Quantum bond vibrations in a C₁₈H₁₂ skeleton with three six-membered rings and one seven-membered ring

In a Su–Schrieffer–Heeger model without Coulomb terms, 18 π electrons in all, each of spin ½, move on 18 carbon atoms, bonded along 1–2–3–4–5–6–7–8–9–10–11–12–13–8, 1–10, 4–9, 5–18–17–16–15–14–6. The one-electron matrix h has −t on each of the 21 bonds, and each t is the coordinate of its own untruncated oscillator, with the potential (t − 1)²/κ and the quantum ω. In units of an unstrained bond's hopping, κ = 0.5 and ω = 0.1. Enclose the ground energy E, counted from the free oscillators' zero-point energy.

Bounds are rounded outwards (lower ones down, upper ones up), and both terms of a bond's energy are rounded so as to lower it. The tables' gaps come from the printed numbers.

At t = 1, det(x + h) = (x − 1)(x + 1)(x¹⁶ − 20x¹⁴ + 160x¹² − 662x¹⁰ − 2x⁹ + 1522x⁸ + 22x⁷ − 1931x⁶ − 80x⁵ + 1246x⁴ + 114x³ − 322x² − 54x + 9). The occupied Hückel levels are −2.518, −2.069, −1.761, −1.588, −1.340, −1.124, −1.000, −0.867, −0.106, which before rounding give −24.745. A Lewis structure that doubles 1–10, 2–3, 4–9, 5–18, 6–7, 8–13, 11–12, 14–15, 16–17, at t = 1.5, gives E ≤ −9·2.5 = −22.5.

At any geometry the electrons' energy is at least −tr|X|, with X = h − μ, and tr|X| ≤ tr(A + XA⁻¹X)/2 for every matrix A > 0. That is quadratic in the t's, so H lies above a set of softened harmonic oscillators. For μ = 0 and a diagonal A, each atom adds −A/2. A bond gains −ct², with c the mean of 1/A on its two atoms, and its ground energy is −c/(1 − κc) + (ω/2)(√(1 − κc) − 1).
A = 2, as in McClelland's bound, gives E ≥ −18·1 − 21(0.6667 + 0.0067) = −32.1414. Better, take A = 1.9 on the twelve atoms with two bonds and 2.3 on the six atoms with three bonds:
eight bonds of type 2–2: c = 10/19, 1 − κc = 14/19, energy −0.7143 − 0.0071
eight bonds of type 2–3: c = 210/437, 1 − κc = 332/437, energy −0.6326 − 0.0065
five bonds of type 3–3: c = 10/23, 1 − κc = 18/23, energy −0.5556 − 0.0058
So E ≥ −(12·1.9 + 6·2.3)/2 − 8·0.7214 − 8·0.6391 − 5·0.5614 = −31.991.

From above, relaxing the bonds to t = 1 + κp, with p the bond order, moves the levels to −3.21, −2.68, −2.31, −2.07, −1.77, −1.44, −1.30, −1.15, −0.19, at an elastic cost of 3.749. From the unrounded levels, that determinant gives E ≤ −28.473, and mixing in states with one phonon and one electron–hole pair gives E ≤ −28.528 (40 ms). The unrounded levels' HOMO–LUMO gap goes from 0.444 to 0.682. The tables give upper minus lower bound relative to the upper bound's gain over Hückel, here 3.783. The choice A = |X|, with μ at the Fermi level, makes the inequality exact at one geometry. At the relaxed one its diagonal is 1.66, 1.79, 1.67, 2.02, 1.94, 2.02, 1.59, 2.05, 1.99, 2.07, 1.65, 1.79, 1.65, 1.62, 1.72, 1.65, 1.71, 1.63. The first two rows are worked above, and each later bound is a separate certificate with a full matrix A.
A | E ≥ | gap
a number | −32.1414 | 96%
by number of bonds | −31.991 | 92%
|X| with every t ≈ 1.29 | −28.830 | 8.0%
|X| at the relaxed geometry | −28.731 | 5.4%
optimized (40 ms) | −28.721 | 5.1%

At the relaxed geometry the comparison potential touches the true one and is convex, so for classical nuclei that geometry is the global minimum (to 10⁻⁶ in energy). The optimized A leaves frequencies of 0.59 to 0.88 times ω. Against the determinant it loses 0.248, 3.0% of that in the potential's minimum and 97.0% in zero-point energy, while the phonon admixture gains 0.055. Uncertified:
bonds | Hückel p | relaxed t | mean t in the lower bound
1–2 | 0.70 | 1.36 | 1.35
1–10, 10–11 | 0.55 | 1.27 | 1.27
2–3 | 0.64 | 1.31 | 1.31
3–4 | 0.62 | 1.32 | 1.31
4–5 | 0.44 | 1.21 | 1.21
4–9 | 0.54 | 1.27 | 1.26
5–6 | 0.46 | 1.21 | 1.22
5–18 | 0.65 | 1.35 | 1.33
6–7 | 0.65 | 1.35 | 1.34
6–14 | 0.50 | 1.23 | 1.23
7–8 | 0.53 | 1.25 | 1.25
8–9 | 0.51 | 1.25 | 1.25
8–13 | 0.59 | 1.31 | 1.30
9–10 | 0.53 | 1.27 | 1.27
11–12 | 0.69 | 1.35 | 1.35
12–13 | 0.65 | 1.32 | 1.32
14–15 | 0.73 | 1.39 | 1.37
15–16 | 0.57 | 1.26 | 1.27
16–17 | 0.69 | 1.37 | 1.35
17–18 | 0.60 | 1.28 | 1.29

one change | range of relaxed t | E ≥, relaxed A | E ≥, optimized A | E ≤ | gap
ω = 0.03 | as above | −28.551 | −28.550 | −28.490 | 1.6%
ω = 0.3 | as above | −29.244 | −29.179 | −28.622 | 14%
ω = 0.5 | as above | −29.757 | −29.604 | −28.701 | 23%
ω = 1 | as above | −31.040 | −30.580 | −28.856 | 42%
κ = 0.1 | 1.04 to 1.07 | −25.547 | −25.547 | −25.501 | 6.1%
κ = 0.2 | 1.09 to 1.15 | −26.346 | −26.344 | −26.258 | 5.7%
κ = 0.3 | 1.13 to 1.23 | −27.142 | −27.138 | −27.014 | 5.5%
κ = 1.2 | 1.42 to 2.02 | unstable | −34.259 | −33.883 | 4.1%
κ = 1.5 | 1.49 to 2.32 | unstable | −36.653 | −36.221 | 3.8%